The one-dimensional exponential model of H₄⁺

Three electrons on a continuous line repel by w(r) = exp(−r/2), in atomic units. Fixed nuclei of charges 1, 1, 1 and 1 at x = −3, −1.5, 0 and 3 attract each with v(x) = −exp(−|x + 3|/2) − exp(−|x + 1.5|/2) − exp(−|x|/2) − exp(−|x − 3|/2). E is the lowest doublet, and E′ the second doublet. Nuclear repulsion is not included.

Bounds, including those on v and orbital energies, are rounded outwards (lower ones down, upper ones up). Gaps come from the printed numbers.

Cutting the line at ±12 with Neumann conditions can only lower E, and v ≥ −0.020 outside. With one, two or three electrons out there, their repulsion dropped and the rest bounded as below, the energy is at least −2.896 − 0.020 = −2.916, −1.716 − 2 × 0.020 = −1.756 or −3 × 0.020 = −0.060. So a lower bound for |x| < 12 holds on the whole line, up to −2.916.

At the nuclei, v(−3) = −1 − exp(−0.75) − exp(−1.5) − exp(−3) = −1.745, v(−1.5) = −exp(−0.75) − 1 − exp(−0.75) − exp(−2.25) = −2.050, v(0) = −exp(−1.5) − exp(−0.75) − 1 − exp(−1.5) = −1.919 and v(3) = −exp(−3) − exp(−2.25) − exp(−1.5) − 1 = −1.378. Inside the cuts, orbitals 1 to 4 have energies of at least −1.716, −1.292, −0.994, −0.697. Dropping w gives E ≥ −2 × 1.716 − 1.292 = −4.724.

A preliminary trial state gives E ≤ −3.6. Bazley's inequality w ≥ P[P(w + c)⁻¹P]⁻¹P − c holds for any projection P and shift c > 0. If P keeps the orbital products with energy under the cutoff −3.6 + 3c, all others stay at or above −3.6, and a finite matrix gives the bound. Projected singly, the pairs in the orbitals (1,1,2), even or odd under exchange, would trade means for harmonic means:
pair | number | ⟨w⟩ | 1/⟨1/(w + 0.05)⟩ − 0.05
(1,1) even | 1 | 0.597 | 0.496
(1,2) odd | 1.5 | 0.440 − 0.121 ≈ 0.319 | 0.250
(1,2) even | 0.5 | 0.440 + 0.121 ≈ 0.561 | 0.430
First order is about −4.724 + 0.597 + 1.5 × 0.319 + 0.5 × 0.561 ≈ −3.368. The cutoff −3.45 keeps 13 doublets and gives −3.643. The best trial state's main configurations in the first eight orbitals have these uncertified weights.
orbitals | energy | in that matrix's lowest state | in the best trial state
(1,1,2) | −2 × 1.716 − 1.292 = −4.724 | 0.4904 | 0.4871
(1,1,3) | −2 × 1.716 − 0.994 = −4.426 | 0.3264 | 0.3088
(1,1,4) | −2 × 1.716 − 0.697 = −4.129 | 0.0983 | 0.0953
(1,2,3) | −1.716 − 1.292 − 0.994 = −4.002 | 0.0689 | 0.0734
(1,3,4) | −1.716 − 0.994 − 0.697 = −3.407 | left out | 0.0089
(2,2,3) | −2 × 1.292 − 0.994 = −3.578 | 0.0076 | 0.0081
(1,2,4) | −1.716 − 1.292 − 0.697 = −3.705 | 0.0017 | 0.0031
all others | – | 0.0067 | 0.0153

Rayleigh–Ritz with walls at ±12 gives upper bounds, and gaps are relative to w's effect, 1.12.
c | cutoff | Neumann states | lower | upper | gap | time
0.05 | −3.45 | 13 | −3.643 | −3.588 | 4.9% | 90 ms
0.2 | −3 | 32 | −3.618 | −3.602 | 1.4% | 90 ms
0.5 | −2.1 | 116 | −3.6104 | −3.6067 | 0.33% | 0.14 s
1 | −0.6 | 499 | −3.6087 | −3.6075 | 0.11% | 0.39 s
1.5 | 0.9 | 1248 | −3.60825 | −3.60766 | 0.053% | 2.6 s
So −3.60825 ≤ E ≤ −3.60766. Removing electrons in turn (the least spin is lowest, by Lieb–Mattis) leaves H₄²⁺ in [−2.89528, −2.89526], costing 0.71238 to 0.71299, then H₄³⁺ in [−1.71516, −1.71515], costing 1.18010 to 1.18013.

The same method encloses the other state.
state | bound without w (inside the cuts) | main orbitals and weight | lower | upper | minus E
second doublet | −4.426 | (1,1,3), 25% | −3.40780 | −3.40734 | [0.19986, 0.20091]

Moving the four nuclei gives:
spacings | nuclear repulsion | that plus E | E′ − E
0.5, 0.5, 2 | 3.0416 | [−1.6795, −1.6767] | [0.3887, 0.3942]
1, 1, 2.5 | 2.1466 | [−1.9849, −1.9829] | [0.2948, 0.2986]
1.5, 1.5, 3 | 2w(1.5) + 2w(3) + w(4.5) + w(6) = 1.5461797 | [−2.06208, −2.06148] | [0.19986, 0.20091]
2, 2, 3.5 | 1.1323 | [−2.0536, −2.0522] | [0.12188, 0.12404]
3, 3, 4.5 | 0.6302 | [−1.96872, −1.96839] | [0.03382, 0.03434]
So along this path the total has a local minimum between (1, 1, 2.5) and (2, 2, 3.5).